The transverse-field Ising model on a ring of 3 diamonds, at Γ = 0.5

With Pauli matrices on 9 sites, H = C − Γ Σ Xᵢ and C = Σ J ZᵢZⱼ over 15 bonds:
J = 1 on 1–2, 1–3, 1–8, 1–9, 2–3, 2–4, 3–4, 4–5, 4–6, 5–6, 5–7, 6–7, 7–8, 7–9, 8–9
Bound the lowest energy E₀.

Bounds are rounded outwards (lower ones down, upper ones up), and the values g(b) are rounded down before they are summed. Errors come from the printed bounds.

C is least, −9, in 2 configurations, such as {1,4,7} down, which frustrates 2–3, 5–6, 8–9. So −9 − 9×0.5 = −13.5 ≤ E₀ ≤ −9. Give each site half of its bonds' energy, of size at most ½Σ|J|. Xᵢ anticommutes with that, so E₀ ≥ −6×√(0.5² + 1.5²) − 3×√(0.5² + 2²) ≥ −15.672. That ignores frustration. Sharing out only 0.2C, and bounding the rest by C's minimum, E₀ ≥ −0.8×9 − 6×√(0.5² + 0.3²) − 3×√(0.5² + 0.4²) ≥ −12.620.

No off-diagonal element is positive, so E₀ ≥ min Hψ/ψ over configurations, for any ψ > 0 (Barta). Take ψ = r^(C/2) with r = 0.6. If flipping site i raises C by 2bᵢ, then Hψ/ψ = Σ g(bᵢ) with g(b) = −b/2 − 0.5×0.6ᵇ, which is at least −2.065 at b = 4, −1.608 at 3, −1.18 at 2, −0.8 at 1, −0.5 at 0, −0.334 at −1, −0.389 at −2, −0.815 at −3, −1.859 at −4. The worst configuration at each value of C:
C | configurations | down spins of the worst | Hψ/ψ
−9 | 2 | {1,4,7} | 3g(4) + 6g(1) ≥ −10.995
−7 | 12 | {1,2,4,7} | g(4) + g(3) + 2g(2) + 4g(1) + g(−1) ≥ −9.567
−5 | 48 | {1,2,4,5,7} | 2g(3) + 2g(2) + 2g(1) + g(0) + 2g(−1) ≥ −8.344
−3 | 112 | {1,4,5} | g(4) + g(2) + 4g(1) + 2g(−1) + g(−2) ≥ −7.502
−1 | 126 | {1,4} | 2g(4) + 2g(1) + 4g(−1) + g(−4) ≥ −8.925
1 | 72 | {1,2,4} | g(3) + 2g(2) + 5g(−1) + g(−4) ≥ −7.497
3 | 48 | {2,5} | 2g(3) + g(0) + 2g(−1) + 2g(−2) + 2g(−3) ≥ −6.792
5 | 48 | {1,2} | g(2) + 2g(1) + 2g(−1) + g(−2) + 2g(−3) + g(−4) ≥ −7.326
7 | 30 | {1} | g(4) + 4g(−1) + 2g(−3) + 2g(−4) ≥ −8.749
9 | 12 | {2} | g(3) + g(−1) + 2g(−2) + 4g(−3) + g(−4) ≥ −7.839
15 | 2 | {} | 6g(−3) + 3g(−4) ≥ −10.467
So Barta's bound is E₀ ≥ −10.995.

The eigenvector certifies −9.80337 ≤ E₀ ≤ −9.80336. It has mean X ≈ 0.34, and weight ≈ 0.71 on the 2 minima of C. Optimized Barta and Rayleigh bounds, with sizes counted after symmetry, and errors from that upper end relative to the 0.80336 that it gains below −9:
  log ψ ∝ C (1 parameter): −10.980 (146%) and −9.641 (20%)
  a weight per bond (2 parameters): −10.035 (29%) and −9.680 (15%)
  + ZᵢZⱼ at distance 2 (4 parameters): −9.894 (11%) and −9.762 (5.1%)
  + all ZᵢZⱼ (5 parameters): −9.873 (8.7%) and −9.774 (3.7%)
  + any function of each bᵢ (8 parameters): −9.815 (1.4%) and −9.7956 (0.97%)
Minimizing ⟨H⟩ subject only to ⟨O†O⟩ ≥ 0 needs no enumeration. It gives −10.047 (30%; 17 moments) with O spanned by 1 and single Paulis, −9.993 (24%; 31 moments) with bond ZZ too and −9.8081 (0.59%; 143 moments, 0.3 s) with all bond strings.

The two simple lower bounds at other fields, each retuned, with wC shared out among the sites and the rest bounded by C's minimum:
Γ | w | anticommutation ≥ | r | Barta ≥ | E₀ ≤
0.25 | 0.1 | −10.81 | 0.5 | −9.80 | −9.20
1 | 0.45 | −16.23 | 0.707 | −14.00 | −12.02
3 | 1 | −30.95 | 0.8617 | −29.48 | −28.06
10 | 1 | −91.27 | 0.9526 | −90.86 | −90.35